A moment bootstrap for the Hubbard model on the square lattice of staggered dimers at n = 1

Spin-½ electrons move on an infinite two-dimensional lattice with sites A and B in each cell. Each cell's bonds, with the far end's cell offset in brackets, are of three types:
  α (dimers): A–B, with t = 1
  β (between dimers): B–A(1,0), B–A(0,1), with t = 0.5
  γ (between dimers): B–A(1,1), with t = 0.5
Each site has four bonds.

  H = −Σ_bonds t T_ij + Σ_sites (U/2) q_i²,

with T_ij = Σ_σ (c†_iσ c_jσ + h.c.) and q_i = n_i − 1. Here U = 1. There is n = 1 electron per site, and e is the ground-state energy per site. Which families of operators raise the lower bound on e most?

Bounds on e are rounded outwards (lower ones down, upper ones up). Gaps and percentages come from the rounded bounds.

For any operators O_a, the matrix ⟨O_a† O_b⟩ is positive semidefinite. The expectation values (moments) of a ground state averaged over the symmetries of H, particle–hole included, obey this. So the least energy of all symmetric moments that do, and that have the given density, is a lower bound, which a sum of squares certifies. Sites are named by position, so B10 is site B of cell (1,0). The equation of motion
  [c↑(A11), H] = −0.5 [c↑(B00) + c↑(B01) + c↑(B10)] + (n↓(A11) − ½) c↑(A11) − c↑(B11)
suggests which O to try.

Positive density matrices on single bonds, kept throughout, give e ≥ −2.26247. At that optimum the amplitudes g = ⟨c†_i↑ c_j↑⟩ around a site have Σg² = 4 × 0.4975² ≈ 0.990, above Pauli's limit ⟨n↑⟩(1 − ⟨n↑⟩) = 0.500 × 0.500 ≈ 0.250. Operators are taken from windows: those of radius 0 to 2, counted in bonds, around the sites A00 B00 A01 hold 3, 10 and 21 sites. Taking as O every c_i and c†_i in the largest window gives −1.09988. That optimum has Σg² = 0.347² + 2 × 0.150² + 0.176² ≈ 0.196. The site is empty, spin up, spin down or doubly occupied with probabilities 0.070, 0.430, 0.430 and 0.070, for which Cauchy–Schwarz allows 0.430(√0.070 + √0.070)² ≈ 0.120, so no state has these moments. Adding b_iσ = (2n_i,−σ − 1)c_iσ gives −0.96770. With windows of radius 0, 1 and 2 this bound is −1.68047, −0.99844 and −0.96770.

Upper bounds come from trial states. Uncorrelated sites, filled at random so as to minimize just the on-site terms, have energy 0. A Hartree–Fock state with no appreciable local spins and about equal densities on all sites gives e ≤ −0.91575. Separate strips holding 7/8 of the bonds, in matrix-product states of bond dimension 120, give e ≤ −0.90392. A gap is the distance from a lower bound to −0.91575, relative to the energy 0.91575 gained over the uncorrelated sites.

Each round now tries every remaining family and keeps the best. One-site operators fill the window of radius 2, and the others that of radius 1, which has 12 bonds. Here a pair i, j is a bond; a triple i, j, k is any three connected sites; l is two bonds from i; S is the spin. Adjoints and all spin components are included. The 4-site ρ is the density matrix of the sites B00 A01 B01 A11. A ground state also has ⟨[H, O]⟩ = 0, which is tried for number-conserving O of low degree whose equation needs no new moments. Trials above a size limit were skipped. Each entry is the rise of the rounded lower bound, in percent of the distance 0.05195 from −0.96770 to the upper bound, and 0 stands for anything under 0.05.
family | new moments at first | round 1 | round 2 | round 3 | round 4 | round 5
{n_i, n_i², S_i, c†_i c_j} | 234 | 0 | 0 | 0.1 | 0.1 | not tried
{c_i c_i, c_i c_j} | 82 | 0 | 0 | 0 | 0 | 0.1
q_i c_j | 141 | 2.2 | 1.2 | 0.3 | 0.5 | not tried
S_i c_j | 183 | 6.6 | kept | kept | kept | kept
c†_i c_j c_j | 138 | 0.6 | 0.8 | 0.3 | 0.6 | kept
S_i S_j | 70 | 0 | 0 | 0 | 0 | 0
S_i b_j | 183 | 2.8 | 2.9 | kept | kept | kept
q_i b_j | 141 | 2.0 | 0.4 | 0 | 0.3 | not tried
q_i q_j c_k | 1028 | 0 | 0 | not tried | not tried | not tried
c_i c_j c_k | 321 | 0 | 0 | 0 | 0 | not tried
q_i c_l | 248 | 1.4 | 1.4 | 1.6 | kept | kept
4-site ρ | 260 | 0 | 0.4 | 0.4 | 0.4 | not tried
⟨[H, O]⟩ = 0 | 0 | 0.1 | 0.2 | 0.1 | 0.1 | 0.2
Most of what q_i b_j offered in round 1 is also supplied by S_i c_j.

In the ladder each row adds to those above it. The last columns are some uncertified means at one optimum. Sums and limits use their unrounded values.
added | moments | largest matrix | seconds for this solve alone | lower bound | gap | T_ij on α | T_ij on β | T_ij on γ | S_i·S_j on β | S_i·S_j on γ | Σg² | its Cauchy–Schwarz limit
bonds only | 19 | 4 | <0.1 | −2.26247 | 147% | 1.990 | 1.990 | 1.990 | −0.412 | −0.412 | 0.990 | 0.248
c_i | 36 | 21 | <0.1 | −1.09988 | 20% | 1.387 | 0.600 | 0.705 | −0.387 | −0.426 | 0.196 | 0.120
b_i | 77 | 42 | <0.1 | −0.96770 | 5.7% | 1.570 | 0.469 | 0.546 | −0.185 | −0.203 | 0.200 | 0.235
S_i c_j | 260 | 66 | 0.1 | −0.96428 | 5.3% | 1.580 | 0.466 | 0.548 | −0.039 | −0.046 | 0.202 | 0.238
S_i b_j | 567 | 90 | 0.3 | −0.96279 | 5.1% | 1.581 | 0.467 | 0.548 | −0.040 | −0.044 | 0.202 | 0.239
q_i c_l | 1034 | 124 | 0.8 | −0.96198 | 5.0% | 1.586 | 0.464 | 0.547 | −0.038 | −0.044 | 0.203 | 0.240
c†_i c_j c_j | 1414 | 148 | 2 | −0.96165 | 5.0% | 1.586 | 0.464 | 0.547 | −0.038 | −0.043 | 0.203 | 0.240
⟨[H, O]⟩ = 0 | 1414 | 148 | 2 | −0.96157 | 5.0% | 1.587 | 0.463 | 0.545 | −0.038 | −0.043 | 0.203 | 0.240
A spin with four neighbours has Σ_j S_i·S_j ≥ −1.5. In the row 'b_i', a site holds a spin with probability 0.624, which allows −0.936, yet the sum is −0.977. The later rows respect this to 0.01.

From the bound −0.96157 after round 5, leaving out c_i costs 0.32613; b_i costs 0.02842; S_i c_j costs 0.00341; S_i b_j costs 0.00099; q_i c_l costs 0.00091; c†_i c_j c_j costs 0.00036; ⟨[H, O]⟩ = 0 costs 0.00008.

The gap 0.04582 of the best bound splits among the terms of H by the difference of their uncertified means:
term | coefficient per site | mean in the bound | in the best trial state | part of the gap
q_i² | 0.5 | 0.3992 | 0.5000 | 0.050
T_ij on α bonds | −0.5 | 1.5867 | 1.6988 | −0.056
T_ij on β bonds | −0.5 | 0.4632 | 0.4218 | 0.021
T_ij on γ bonds | −0.25 | 0.5448 | 0.4218 | 0.031

Result: −0.96157 ≤ e ≤ −0.91575, a gap of 5.0%.